Which of P, Q, G, T1 and T2 are needed: 8 electrons in 6 orbitals of the methanethiolate ion

The methanethiolate ion (CH₃S⁻, SMILES C[S-]). Its heavy atoms lie along y. Bond lengths in Å: C–S 1.80; C–H4 1.10. We keep 8 electrons in 6 localized RHF/6-31G* orbitals, and freeze the other 18. Filled in the mean field: 1 = σ(C–H4), 2 = σ(C–S), 3 = px(S), 4 = pz(S). Empty: 5 = σ*(C–S), 6 = σ*(C–H4).

H = Σ h_pq E_pq + ½ Σ (pq|rs)(E_pq E_rs − δ_qr E_ps), where E_pq = a_p†a_q + b_p†b_q, and a and b annihilate up and down electrons. Our bounds are for this finite model, defined by these rounded integrals, with h_pq = h_qp, (pq|rs) = (qp|rs) = (rs|pq) and all others zero. Repulsion integrals under 6 were replaced by their mean field. All energies are in millihartree.
h11 = −2803, h22 = −3240, h33 = −2434, h44 = −2439, h55 = −2449, h66 = −1971, h12 = −140, h13 = 31, h14 = −52, h15 = −95, h16 = −248, h23 = 15, h24 = −26, h25 = −4, h26 = −43, h36 = 2, h46 = −1, h56 = −31
(11|11) = 686, (11|22) = 387, (11|33) = 224, (11|44) = 227, (11|55) = 363, (11|66) = 628, (22|22) = 621, (22|33) = 368, (22|44) = 368, (22|55) = 522, (22|66) = 401, (33|33) = 440, (33|44) = 392, (33|55) = 370, (33|66) = 228, (44|44) = 440, (44|55) = 370, (44|66) = 230, (55|55) = 492, (55|66) = 378, (66|66) = 625
(12|12) = 16, (15|15) = 16, (16|16) = 155, (23|23) = 21, (24|24) = 21, (25|25) = 125, (26|26) = 18, (34|34) = 24, (35|35) = 19, (45|45) = 19, (56|56) = 19
(11|12) = 20, (11|13) = 6, (11|14) = −10, (11|16) = −6, (11|23) = −8, (11|24) = 13, (11|25) = 102, (11|26) = 26, (11|36) = −13, (11|46) = 22, (11|56) = 10, (22|12) = 20, (22|13) = −7, (22|14) = 13, (22|15) = 23, (22|16) = 87, (22|25) = 48, (22|46) = 7, (33|15) = 14, (33|16) = 24, (33|25) = −67, (33|36) = 9, (33|46) = −12, (44|14) = 6, (44|15) = 14, (44|16) = 23, (44|25) = −67, (44|36) = 7, (44|46) = −16, (55|12) = 13, (55|14) = 8, (55|15) = 17, (55|16) = 83, (55|25) = 30, (66|12) = 14, (66|14) = −8, (66|24) = 8, (66|25) = 111, (66|26) = 17, (66|36) = −13, (66|46) = 23
(12|15) = 14, (12|16) = 8, (12|24) = 7, (12|25) = 9, (12|26) = 14, (12|56) = 14, (14|16) = 9, (15|16) = 6, (15|26) = 12, (15|56) = 14, (16|25) = 43, (16|56) = −7, (23|35) = −17, (24|26) = 7, (24|45) = −17, (24|56) = 6, (25|36) = −7, (25|46) = 12, (26|56) = 17

We want the energy E of the lowest singlet to within 0.5. In which order should the standard conditions be added, and which make others redundant? The variational 2-RDM (two-electron reduced density matrix) lower bound, or bootstrap, is a semidefinite program. Its unknowns are the one- and two-body moments (expectation values), and it minimizes ⟨H⟩ under conditions that the true state meets. The moments that it finds, the minimizer, need not be those of any state. They can be taken real, and averaged over spin rotations. They obey the sum rules ⟨N⟩ = 8, ⟨E_pq N⟩ = 8⟨E_pq⟩ and ⟨S²⟩ = 0, with ⟨b_p†a_q S₊⟩ = 0 since S₊ = Σ a_p†b_p annihilates a singlet. The usual conditions are ⟨O†O⟩ ≥ 0 for every O that removes two electrons (the P condition), adds two (Q) or moves one (G), and each splits into a singlet and a triplet block by the spin of O. We start with P alone. We leave aside doublet T2, which is by far the largest block. At each step we try several further conditions, and keep the cheapest that meets the target, or else the cheapest that gains at least two thirds as much as the best.

For orbital 1, say, α1 = a1†a1, β1 = b1†b1, α1′ = 1 − α1, n1 = E11, m1 = 2 − n1, S1 is its spin, and z1, s1 and d1 project on zero, single and double occupation. A configuration lists the number of electrons in each orbital. The upper bound comes from a truncated configuration-interaction (CI) trial state, here CISD (up to two electrons moved from 222200), at −11974.215. Its main configurations, with their weights rounded down, are 222200 98.1%, 022202 0.79%, 202220 0.74%, 112211 0.14%, 222020 0.03%, 220220 0.03%. We build several such states with the help of full CI, which is affordable here, and pick one with a small error. Full CI also guides the search, by showing how much is left to gain. Numbers are computed in floating point unless they are called proved. Proved bounds are rounded outwards. Unproved energies and gains can be off by 1 in their last digit, as we round them so that they add up. Working uses the printed numbers, an expectation value given without working uses the unrounded moments, and a 0 may be a small number rounded.

Step 1. P alone gives −15406.894, which leaves a gap of 3432.679. We show a few of the moments, rounded, in units of 10⁻³. We mostly pick ones that differ a lot from the trial state's, or that a test below depends on.
moment | meaning | trial state | minimizer
m1 | holes in σ(C–H4) | 18 | −1949
m3 | holes in px(S) | 1 | 1808
z1 | σ(C–H4) empty | 8 | −2900
m1m2 | holes in σ(C–H4) times holes in σ(C–S) | 2 | 8045
S1·S2 | spin correlation of σ(C–H4) and σ(C–S) | −1 | −1756
E52 | an electron from σ(C–S) to σ*(C–S) | −3 | −1439
E61 | an electron from σ(C–H4) to σ*(C–H4) | 2 | −195
Against the trial state, the minimizer changes the terms of H that move no electrons by −1136.74. Among the others, it saves most on moving an electron from σ(C–S) to σ*(C–S) (−1964.14).

To find the numbered tests, we scan thousands of simple inequalities at the minimizer, and pick a few that it breaks, favouring short ones with a large estimated gain.

(1) X = n6 − m1 − 1, the electrons in σ(C–H4) and σ*(C–H4) less 3, takes integer values, so X² ≥ X.
⟨X⟩ = ⟨n6 − m1 − 1⟩ = 39 − (−1949) − 1000 = 988
⟨X²⟩ = ⟨1 + 3 m1 − n6 + 2 z1 + 2 d6 − 2 m1n6⟩ = 1000 + 3(−1949) − 39 + 2(−2900) + 2(7) − 2(75) = −10822
⟨½X(X − 1)⟩ = ½(−10822) − ½(988) = −5905, which is impossible. The trial state gives 1000.

Erdahl's T1 condition is ⟨O†O + OO†⟩ ≥ 0 for any sum O of products of three annihilators. The three-body terms cancel. T2 is like T1, but for products of a creator followed by two annihilators. Doublet or quartet limits O to that spin.
A condition's cost is its number of Lagrange multipliers: one for an equation or inequality, and r(r + 1)/2 for each spin block with r rows, which makes 2034 for P, Q and G. Its least eigenvalue is that of its matrix at the current minimizer, in the moments' units, with a row for each distinct product of operators. Its gain is the rise in the bound when we add it and solve again.
condition | cost | least eigenvalue | gain
singlet Q | 231 | −2968 | 2745.309
triplet Q | 120 | −1000 | 2116.013
singlet G | 666 | −11905 | 3413.006
triplet G | 666 | −5952 | 3159.490
doublet T1 | 2485 | −2984 | 3192.592
quartet T1 | 210 | −1000 | 1986.702
quartet T2 | 4095 | −5952 | 3425.604
We keep singlet Q, and the gap falls to 687.370.

Step 2.
moment | meaning | trial state | minimizer
m1m2 | holes in σ(C–H4) times holes in σ(C–S) | 2 | −1909
m3m4 | holes in px(S) times holes in pz(S) | 0 | −2009
S1·S2 | spin correlation of σ(C–H4) and σ(C–S) | −1 | −483
S3·S4 | spin correlation of px(S) and pz(S) | 0 | −503
E52 | an electron from σ(C–S) to σ*(C–S) | −3 | 184
With K = n5 + n6 electrons excited, ⟨K(K − 1)⟩/⟨K⟩ would be 1 for double excitations alone. It is 1.00 in the trial state and 1.73 in the minimizer, whose excitations come in larger bunches.

(2) This tests the amplitude for moving an electron from σ(C–S) to pz(S) with the Q operators u = b3†b4†, v = b1†b3† and w = b2†b3†.
⟨u†u⟩ = ⟨β3′β4′⟩ = −670, which is already impossible
⟨v†v⟩ = ⟨β1′β3′⟩ = 418
⟨w†w⟩ = ⟨β2′β3′⟩ = 285
⟨u†v⟩ = ⟨b4†b1β3′⟩ = −319
⟨u†w⟩ = ⟨b4†b2β3′⟩ = −336
⟨v†w⟩ = ⟨−b2†b1β3′⟩ = 149
For O = 4u + v + w, ⟨O†O⟩ = 16(−670) + 418 + 285 + 8(−319) + 8(−336) + 2(149) = −14959, which is impossible. The trial state gives 0.

(3) This tests the amplitude for moving an electron from σ(C–S) to σ*(C–S) with the T1 operators u = a1a2a6 and v = a1a5a6, writing (u,v) for ⟨u†v + vu†⟩.
(u,u) = ⟨α1α2α6 + α1′α2′α6′⟩ = ⟨α6 + α1′α2′ − α1′α6 − α2′α6⟩ = 117 + (−638) − 117 − (−25) = −613, which is already impossible
(v,v) = ⟨α1α5α6 + α1′α5′α6′⟩ = ⟨α1′ − α1′α5 − α1′α6 + α5α6⟩ = 20 − (−21) − 117 + 112 = 36
(u,v) = ⟨−a5†a2α1′ + a5†a2α6⟩ = −313 + (−126) = −439
For O = 3u + 2v, (O,O) = 9(−613) + 4(36) + 12(−439) = −10641, which is impossible. The trial state gives 0.9.

condition | cost | least eigenvalue | gain
triplet Q | 120 | −928 | 655.070
singlet G | 666 | −2842 | 680.893
triplet G | 666 | −953 | 637.037
doublet T1 | 2485 | −945 | 683.178
quartet T1 | 210 | −994 | 650.225
quartet T2 | 4095 | −1441 | 683.897
We keep triplet Q, and the gap falls to 32.300.

Step 3.
moment | meaning | trial state | minimizer
m1n5 | holes in σ(C–H4) times electrons in σ*(C–S) | 2 | 71
m2n6 | holes in σ(C–S) times electrons in σ*(C–H4) | 2 | 71
n5n6 | electrons in σ*(C–S) times electrons in σ*(C–H4) | 2 | 65
E61² | a pair from σ(C–H4) to σ*(C–H4) | −177 | −291
E61E52 | electrons from σ(C–H4) to σ*(C–H4) and from σ(C–S) to σ*(C–S) | −67 | −491
⟨K(K − 1)⟩/⟨K⟩ is 2.96, against 1.00 in the trial state.

(4) This tests the amplitude for moving a pair from σ(C–H4) to σ*(C–H4) with the G operators u = a1†a6, v = a5†a2 and w = b6†b1.
⟨u†u⟩ = ⟨α1′α6⟩ = 18
⟨v†v⟩ = ⟨α2α5′⟩ = ⟨1 − α2′ − α5 + α2′α5⟩ = 1000 − 18 − 19 + 18 = 981
⟨w†w⟩ = ⟨β1β6′⟩ = ⟨1 − β1′ − β6 + β1′β6⟩ = 1000 − 18 − 18 + 18 = 982
⟨u†v⟩ = ⟨−a5†a6†a2a1⟩ = −131
⟨u†w⟩ = ⟨a6†b6†b1a1⟩ = −145
⟨v†w⟩ = ⟨a2†b6†b1a5⟩ = 0
For O = 10u + v + w, ⟨O†O⟩ = 100(18) + 981 + 982 + 20(−131) + 20(−145) + 2(0) = −1757, which is impossible. The trial state gives 853.

T2′ extends T2 by letting each of its two squares add its own single annihilators, on any of the same orbitals, to O.
(5) This tests the amplitude for moving a pair from σ(C–H4) to σ*(C–H4) with the T2′ operators u = b1†a2b6, v = α1′a5 and w = a6†a1a2.
(u,u) = ⟨β1′α2β6 + β1α2′β6′⟩ = ⟨α2′ − β1′α2′ + β1′β6 − α2′β6⟩ = 18 − 14 + 18 − 18 = 4
(v,v) = ⟨α1′α5 + α1′α5′⟩ = ⟨α1′⟩ = 18
(w,w) = ⟨α1α2α6′ + α1′α2′α6⟩ = ⟨1 − α1′ − α2′ − α6 + α1′α2′ + α1′α6 + α2′α6⟩ = 1000 − 18 − 18 − 18 + 18 + 18 + 18 = 1000
(u,v) = 0
(u,w) = ⟨−a6†b6†b1a1⟩ = 145
(v,w) = ⟨−a5†a6†a2a1⟩ = −131
For O = 7u − 4v − w, (O,O) = 49(4) + 16(18) + 1000 − 56(0) − 14(145) + 8(−131) = −1594, which is impossible. The trial state gives 569.

condition | cost | least eigenvalue | gain
singlet G | 666 | −122 | 28.962
triplet G | 666 | −9.0 | 1.589
doublet T1 | 2485 | −50 | 28.276
quartet T1 | 210 | 0 | 0.000
quartet T2 | 4095 | −50 | 29.300
The last addition has cut the gain of triplet G from 637.037 to 1.589. We keep singlet G, and the gap falls to 3.338.

Step 4. The unit is now 10⁻⁴.
moment | meaning | trial state | minimizer
m1n5 | holes in σ(C–H4) times electrons in σ*(C–S) | 19 | 258
n5n6 | electrons in σ*(C–S) times electrons in σ*(C–H4) | 18 | 245
S2·S6 | spin correlation of σ(C–S) and σ*(C–H4) | 4 | 24
E52² | a pair from σ(C–S) to σ*(C–S) | −1708 | −1934
E51E62 | electrons from σ(C–H4) to σ*(C–S) and from σ(C–S) to σ*(C–H4) | 14 | −1068
Against the trial state, the minimizer changes the terms of H that move no electrons by +4.12. Among the others, it saves most on moving a pair from σ(C–S) to σ*(C–S) (−2.82), then a pair from σ(C–H4) to σ*(C–H4) (−2.69), then two electrons from σ(C–H4) and σ(C–S) to σ*(C–S) and σ*(C–H4) (−1.99).
⟨K(K − 1)⟩/⟨K⟩ is 2.19, against 1.00 in the trial state.

(6) This tests the amplitude for moving two electrons from σ(C–H4) and σ(C–S) to σ*(C–S) and σ*(C–H4) with the T2 operators u = b6†b2a6, v = b6†a1b5 and w = a1†a5a6.
(u,u) = ⟨β2α6β6′ + β2′α6′β6⟩ = ⟨α6 − β2′α6 + β2′β6 − α6β6⟩ = 98 − 70 + 54 − 96 = −14, which is already impossible
(v,v) = ⟨α1β5β6′ + α1′β5′β6⟩ = ⟨β5 − α1′β5 + α1′β6 − β5β6⟩ = 105 − 72 + 88 − 57 = 64
(w,w) = ⟨α1′α5α6 + α1α5′α6′⟩ = ⟨1 − α1′ − α5 − α6 + α1′α5 + α1′α6 + α5α6⟩ = 10000 − 97 − 105 − 98 + 57 + 96 + 57 = 9910
(u,v) = ⟨−a6†b2†b5a1⟩ = −22
(u,w) = ⟨a5†b6†b2a1⟩ = −455
(v,w) = 0
For O = 20u + 4v + w, (O,O) = 400(−14) + 16(64) + 9910 + 160(−22) + 40(−455) + 8(0) = −16386, which is impossible. The trial state gives 7693.

(7) W = S1·S2 − 3 S2·S6 vanishes unless σ(C–S) has an unpaired electron. If only orbital 1 has one too, W ≥ −¾, and if only 6 has, W ≥ −¾. If both have, W is −½ in the quartet and ½ ± ½√13 in the doublets. So, rounding down, W ≥ −(11/8) s2.
⟨(11/8) s2 + S1·S2 − 3 S2·S6⟩ = (11/8)(4) + (−14) − 3(24) = −80.5, which is impossible. The trial state gives 7.2.

condition | cost | least eigenvalue | gain
triplet G | 666 | −102 | 2.022
doublet T1 | 2485 | −82 | 2.727
quartet T1 | 210 | 0 | 0.000
quartet T2 | 4095 | −103 | 2.978
The last addition has raised the gain of triplet G from 1.589 to 2.022. We keep quartet T2, and the gap falls to 0.360.

That meets the target. Have later blocks made earlier ones redundant? We try without each, as long as one of P, Q and G stays whole to keep the moments bounded.
without | cost saved | gap
singlet P | 231 | 0.392
triplet P | 120 | 0.360
singlet Q | 231 | 0.512
triplet Q | 120 | 0.374
singlet G | 666 | 3.000
quartet T2 | 4095 | 3.338
We drop singlet P, the most costly that the target can spare.

without | cost saved | gap
triplet P | 120 | 0.392
singlet G | 666 | 3.185
quartet T2 | 4095 | 4.811
We drop triplet P.

without | cost saved | gap
singlet G | 666 | 3.185
quartet T2 | 4095 | 4.811
The target needs each of these.

We are left with singlet Q, triplet Q, singlet G and quartet T2, which cost 5112 and leave 0.392. For comparison, P, Q and G leave 1.316, and all nine blocks leave 0.352. Adding all of T2′ to those, at a cost of 30201, would leave 0.296.

For the conditions that we kept, the Lagrange multipliers write H as a constant plus terms with nonnegative expectation values (a sum-of-squares certificate, too long to print). Rounding them and the trial state, checking in exact arithmetic and rounding the result outwards proves −11974.608 ≤ E ≤ −11974.215.
Evaluating the certificate in the trial state shows where the remaining gap is, rounded so as to add up: 0.106 in singlet Q, 0.005 in triplet Q, 0.234 in singlet G and 0.047 in quartet T2. Full CI gives −11974.508, so 0.293 of the gap is the trial state's own error.